The transverse-field Ising model on a ring of 4 diamonds, at Γ = 1

With Pauli matrices on 12 sites, H = C − Γ Σ Xᵢ and C = Σ J ZᵢZⱼ over 20 bonds:
J = −1 on the path 1–2–…–12, 1–3, 1–11, 1–12, 2–4, 4–6, 5–7, 7–9, 8–10, 10–12
Bound the lowest energy E₀.

Bounds are rounded outwards (lower ones down, upper ones up), and the values g(b) are rounded down before they are summed. Errors come from the printed bounds.

C is least, −20, in 2 configurations, such as all up. So −20 − 12×1 = −32 ≤ E₀ ≤ −20. Give each site half of its bonds' energy, of size at most ½Σ|J|. Xᵢ anticommutes with that, so E₀ ≥ −8×√(1² + 1.5²) − 4×√(1² + 2²) ≥ −23.367.

No off-diagonal element is positive, so E₀ ≥ min Hψ/ψ over configurations, for any ψ > 0 (Barta). Take ψ = r^(C/2) with r = 0.65. If flipping site i raises C by 2bᵢ, then Hψ/ψ = Σ g(bᵢ) with g(b) = −b/2 − 0.65ᵇ, which is at least −2.179 at b = 4, −1.775 at 3, −1.423 at 2, −1.15 at 1, −1 at 0, −1.039 at −1, −1.367 at −2, −2.142 at −3, −3.603 at −4. The worst configuration at each value of C:
C | configurations | down spins of the worst | Hψ/ψ
−20 | 2 | {} | 4g(4) + 8g(3) ≥ −22.916
−14 | 16 | {2} | 2g(4) + 6g(3) + 2g(2) + g(1) + g(−3) ≥ −21.146
−12 | 56 | {1} | 3g(4) + 4g(3) + 4g(1) + g(−4) ≥ −21.84
−10 | 96 | {1,2} | 2g(4) + 4g(3) + g(2) + 2g(1) + 2g(−1) + g(−2) ≥ −18.626
−8 | 96 | {2,5} | g(4) + 4g(3) + 2g(2) + 2g(1) + g(0) + 2g(−3) ≥ −19.709
−6 | 240 | {1,5} | g(4) + 2g(3) + 2g(2) + 5g(1) + g(−3) + g(−4) ≥ −20.07
−4 | 524 | {1,4} | 2g(4) + 2g(3) + 4g(1) + 2g(−1) + 2g(−4) ≥ −21.792
−2 | 576 | {1,4,5} | g(4) + 2g(3) + g(2) + 2g(1) + 4g(−1) + g(−2) + g(−4) ≥ −18.578
0 | 576 | {1,5,8} | 2g(2) + 6g(1) + g(0) + 2g(−3) + g(−4) ≥ −18.633
2 | 752 | {1,4,8} | 2g(2) + 5g(1) + 2g(−1) + g(−3) + 2g(−4) ≥ −20.022
4 | 696 | {1,4,7} | g(4) + 4g(1) + 4g(−1) + 3g(−4) ≥ −21.744
6 | 352 | {1,4,7,8} | g(2) + 2g(1) + 6g(−1) + g(−2) + 2g(−4) ≥ −18.53
8 | 96 | {1,2,4,5,7,10} | 2g(1) + g(0) + 4g(−1) + 2g(−2) + 2g(−3) + g(−4) ≥ −18.077
10 | 16 | {1,2,4,7,10} | g(1) + 6g(−1) + 2g(−2) + g(−3) + 2g(−4) ≥ −19.466
12 | 2 | {1,4,7,10} | 8g(−1) + 4g(−4) ≥ −22.724
So Barta's bound is E₀ ≥ −22.916.

The eigenvector certifies −21.84808 ≤ E₀ ≤ −21.84807. It has mean X ≈ 0.31, and weight ≈ 0.74 on the 2 minima of C. Optimized Barta and Rayleigh bounds, with sizes counted after symmetry, and errors from that upper end relative to the 1.84807 that it gains below −20:
  log ψ ∝ C (1 parameter): −22.895 (57%) and −21.231 (33%)
  a weight per bond (2 parameters): −22.331 (26%) and −21.358 (27%)
  + ZᵢZⱼ at distance 2 (4 parameters): −22.060 (11%) and −21.715 (7.2%)
  + all ZᵢZⱼ (7 parameters): −22.000 (8.2%) and −21.785 (3.4%)
  + any function of each bᵢ (10 parameters): −21.890 (2.3%) and −21.823 (1.4%)
Minimizing ⟨H⟩ subject only to ⟨O†O⟩ ≥ 0 needs no enumeration. It gives −22.134 (15%; 23 moments) with O spanned by 1 and single Paulis, −22.134 (15%; 44 moments) with bond ZZ too and −21.863 (0.81%; 222 moments, 0.5 s) with all bond strings.

The two simple lower bounds at other fields, each retuned:
Γ | anticommutation ≥ | r | Barta ≥ | E₀ ≤
0.25 | −20.23 | 0.44 | −20.21 | −20.11
3 | −41.26 | 0.8421 | −40.37 | −38.12
10 | −121.69 | 0.9502 | −121.27 | −120.53